A ground-state bootstrap for a spin-½ chain with XYY, YYZ and XZ terms

Each site n ∈ ℤ has a spin ½, with Pauli matrices Xₙ, Yₙ, Zₙ, and

H = Σₙ [XₙYₙ₊₁Yₙ₊₂ + YₙYₙ₊₁Zₙ₊₂ + 2 XₙZₙ₊₁].

Without a trial state, bound ⟨XₙZₙ₊₁⟩ and the energy per site, e, in every translation-invariant ground state.

Bounds are rounded outwards (lower ones down, upper ones up). Widths and percentages come from the printed bounds.

A ground state is stationary and no local operator A can lower its energy, so ⟨[H, A]⟩ = 0 and ⟨A†[H, A]⟩ ≥ 0. Here

[H, Xₙ] = 2i(2Xₙ₋₁Yₙ − Xₙ₋₂Yₙ₋₁Zₙ + Yₙ₋₂Yₙ₋₁Yₙ − Xₙ₋₁ZₙYₙ₊₁ − Yₙ₋₁ZₙZₙ₊₁ − ZₙYₙ₊₁Zₙ₊₂),
[H, Yₙ] = 2i(−2Xₙ₋₁Xₙ + 2ZₙZₙ₊₁ − Yₙ₋₂Yₙ₋₁Xₙ + ZₙYₙ₊₁Yₙ₊₂),
[H, Zₙ] = 2i(−2YₙZₙ₊₁ + Xₙ₋₂Yₙ₋₁Xₙ + Xₙ₋₁XₙYₙ₊₁ + Yₙ₋₁XₙZₙ₊₁ + XₙYₙ₊₁Zₙ₊₂ − YₙYₙ₊₁Yₙ₊₂).

A semidefinite program over locally translation-invariant density matrices on four spins gives only ⟨XₙZₙ₊₁⟩ ≥ −0.708. Each line adds one equation, or the real part of one inequality, rescaled and with its strings translated to the origin. It was picked for its gain and brevity, from up to 12 violated ones tried at that step. Its value at the previous optimum and the program's new bound follow. Any last steps that gained almost nothing are left out.
- A = Y₁X₂ + 2iZ₁X₂ − Z₁Y₂: ⟨4X₁Z₂ + 9X₁Y₂Y₃ + 2X₁Z₂X₃ + 9Y₁Y₂Z₃ + 2Z₁X₂Z₃ − 8X₁Y₂Y₃Z₄⟩ ≤ 0 (was 2.83), and now ⟨XₙZₙ₊₁⟩ ≥ −0.685.
- A = X₁Y₂: ⟨2X₁ + X₁Z₂ + Z₁Z₃ − 2X₁Y₂Y₃ − 2X₁Z₂Z₃ + X₁Y₂Z₃Y₄ − X₁Z₂Y₃Y₄ − Y₁Y₂Y₃Y₄⟩ = 0 (was −2.00), and now ⟨XₙZₙ₊₁⟩ ≥ −0.680.

Starting afresh from ⟨XₙZₙ₊₁⟩ ≤ 0.708:
- A = 2Y₁ − iZ₁Z₂: ⟨10X₁Z₂ + 3X₁Y₂Y₃ + 3Y₁Y₂Z₃⟩ ≤ −4 (was 7.07), and now ⟨XₙZₙ₊₁⟩ ≤ 0.025.
- A = X₁Y₂: ⟨2X₁ + X₁Z₂ + Z₁Z₃ − 2X₁Y₂Y₃ − 2X₁Z₂Z₃ + X₁Y₂Z₃Y₄ − X₁Z₂Y₃Y₄ − Y₁Y₂Y₃Y₄⟩ = 0 (was 1.43), and now ⟨XₙZₙ₊₁⟩ ≤ −0.008.
- A = Y₁Z₂: ⟨2Z₁ + X₁Z₂ + X₁X₃ − 2X₁X₂Z₃ − 2Y₁Y₂Z₃ + Y₁X₂Y₃Z₄ − Y₁Y₂X₃Z₄ − Y₁Y₂Y₃Y₄⟩ = 0 (was 0.35), and now ⟨XₙZₙ₊₁⟩ ≤ −0.012.
- A = 2Y₁ + Y₁Z₂ − 2iZ₁Z₂: ⟨8X₁ + 8Z₁ + 38X₁Z₂ + 8X₁X₂Z₃ + 14X₁Y₂Y₃ + 8X₁Z₂Z₃ + 15Y₁Y₂Z₃ + 4X₁X₂Y₃Y₄ + 4X₁Y₂Y₃Z₄ + 4Y₁Y₂Z₃Z₄⟩ ≤ −16 (was −13.39), and now ⟨XₙZₙ₊₁⟩ ≤ −0.022.

Starting afresh from e ≤ 2.071:
- A = X₂ − 2iX₁Y₂: ⟨26X₁Z₂ + 14X₁Y₂Y₃ + 4X₁Z₂X₃ + 11Y₁Y₂Z₃ + 4Z₁X₂Z₃⟩ ≤ −8 (was 30.19), and now e ≤ −0.160.
- A = X₁ − Z₂: ⟨4X₁Z₂ + 5X₁Y₂Y₃ − 2X₁Z₂X₃ + 5Y₁Y₂Z₃ − 2Z₁X₂Z₃⟩ ≤ 0 (was 3.66), and now e ≤ −0.233.
- A = Y₁ − iZ₁Z₂: ⟨8X₁Z₂ + 3X₁Y₂Y₃ + 3Y₁Y₂Z₃⟩ ≤ −4 (was −0.24), and now e ≤ −0.889.

The state may be averaged over complex conjugation and over the Pauli strings that commute with H, which settles many equations. With the remaining ones that fit the window (for single strings A within it), and the inequalities of all A on k adjacent spins, the bounds are as follows. Widths are those of e, relative to the estimate |e| ≈ 1.71597 from the trial state below.

spins | k | equations | ⟨XₙZₙ₊₁⟩ | e | width / |e| | time
3 | 1 | 1 | −0.708 to 0.439 | −2.600 to 0.001 | 152% | 0.07 s
4 | 2 | 5 | −0.669 to −0.114 | −2.001 to −1.014 | 58% | 0.1 s
5 | 3 | 22 | −0.639 to −0.281 | −1.8233 to −1.313 | 30% | 2 s
6 | 3 | 92 | −0.621 to −0.328 | −1.768 to −1.334 | 25% | 27 s

A matrix-product state of bond dimension 32 has ⟨XₙZₙ₊₁⟩ = −0.5129 and proves e ≤ −1.71597. On five spins:

conditions | ⟨XₙZₙ₊₁⟩
equations only | −0.666 to 0.661
equations, k = 1 | −0.666 to 0.213
equations, k = 2 | −0.655 to −0.170
equations, k = 3 | −0.639 to −0.281
e ≤ −1.71597 only | −0.624 to −0.376
equations, k = 3, e ≤ −1.71597 | −0.617 to −0.401

The interval from commutators, of width 0.358, is 1.4 times wider than the one from the trial energy, of width 0.248. On five spins positivity alone gives e ≥ −1.8281, and commutators raise that to −1.8233, closing about 4% of its gap to −1.71597. Without a trial state, the best bounds are −0.621 ≤ ⟨XₙZₙ₊₁⟩ ≤ −0.328 and −1.768 ≤ e ≤ −1.334. They come from the first table's row for six spins. The programs' certificates are not printed.